Two electrons in a double well, in one dimension

Two electrons (ħ = m = 1) move in the continuum on the whole line, in the potential v(x) = −2 exp(−(x + 1.5)²/0.5625) − 2 exp(−(x − 1.5)²/0.5625). They have the softened Coulomb repulsion w(r) = 1/√(r² + 1). E is the lowest singlet, and E′ the lowest triplet.

Bounds, including those on v, orbital energies and Onsager's cost, are rounded outwards (lower ones down, upper ones up). Gaps and the percentage recovered come from the printed numbers.

Cutting the line at ±7 with Neumann conditions can only lower E, and v ≥ −0.001 outside. With one or two electrons out there, their repulsion dropped and the rest bounded as below, the energy is at least −1.047 − 0.001 = −1.048 or −2 × 0.001 = −0.002. So a lower bound for |x| < 7 holds on the whole line, up to −1.048.

Inside the cuts, orbitals 1 to 5 have energies of at least −1.047, −0.944, 0.022, 0.044, 0.197. Dropping w gives E ≥ −2 × 1.047 = −2.094.

Onsager: w is positive definite, so the two electrons with countercharges 0.9 and 0.9 at −1.5 and 1.5 have energy ≥ 0, self-terms included. In place of their repulsion, v gains 0.9w(|x + 1.5|) + 0.9w(|x − 1.5|), at a cost of ½(2 + 0.9² + 0.9²)w(0) + 0.81w(3) ≤ 2.067. The new levels inside the cuts give E ≥ 2 × 0.039 − 2.067 = −1.989, recovering 25% of w's effect (about 0.417).

A preliminary trial state gives E ≤ −1.67. Bazley's inequality w ≥ P[P(w + c)⁻¹P]⁻¹P − c holds for any projection P and shift c > 0. If P keeps the orbital products with energy under the cutoff −1.67 + c, all others stay at or above −1.67, and a finite matrix gives the bound. For the orbitals (1,1) alone, ⟨w⟩ ≈ 0.587 would become 1/0.8116 − 0.7 ≈ 0.532 at c = 0.7. The cutoff −0.97 keeps five singlets and gives −1.679. The best trial state's main configurations in the first eight orbitals have these uncertified weights.
orbitals | energy | in that matrix's lowest state | in the best trial state (hard-wall orbitals)
(1,1) | −2 × 1.047 = −2.094 | 0.6810 | 0.6781
(2,2) | −2 × 0.944 = −1.888 | 0.3172 | 0.3164
(1,3) | −1.047 + 0.022 = −1.025 | 0.0018 | 0.0040
(1,5) | −1.047 + 0.197 = −0.850 | left out | 0.0012
all others | – | under 0.0005 | 0.0003

Rayleigh–Ritz with walls at ±7 gives upper bounds, and gaps are relative to w's effect, 0.417.
c | cutoff | Neumann states | lower | upper | gap | time
0.7 | −0.97 | 5 | −1.6781 | −1.6693 | 2.1% | 40 ms
1.5 | −0.17 | 13 | −1.67698 | −1.67640 | 0.14% | 50 ms
3 | 1.33 | 41 | −1.676845 | −1.676796 | 0.012% | 50 ms
10 | 8.33 | 158 | −1.6768331 | −1.6768237 | 0.0023% | 0.10 s
At the fixed cutoff 1.33, c = 0.15 gives −1.677076, c = 1.5 gives −1.676881, c = 3 gives −1.676845 and c = 3.3 gives only the omitted states' 1.33 − 3.3 = −1.97. Altogether −1.6768331 ≤ E ≤ −1.6768237.

The same method encloses the other state.
state | bound without w (inside the cuts) | main orbitals and weight | lower | upper | minus E
lowest triplet | −1.991 | (1,2), over 99% | −1.660320 | −1.660309 | [0.0165037, 0.0165241]

Other repulsions give:
w | E | E′ − E
0.1/√(r² + 1) | [−2.03710, −2.03709] | [0.08080, 0.08083]
0.25/√(r² + 1) | [−1.96323, −1.96321] | [0.05699, 0.05702]
0.5/√(r² + 1) | [−1.85810, −1.85809] | [0.03463, 0.03466]
1.5/√(r² + 1) | [−1.50955, −1.50952] | [0.00937, 0.00943]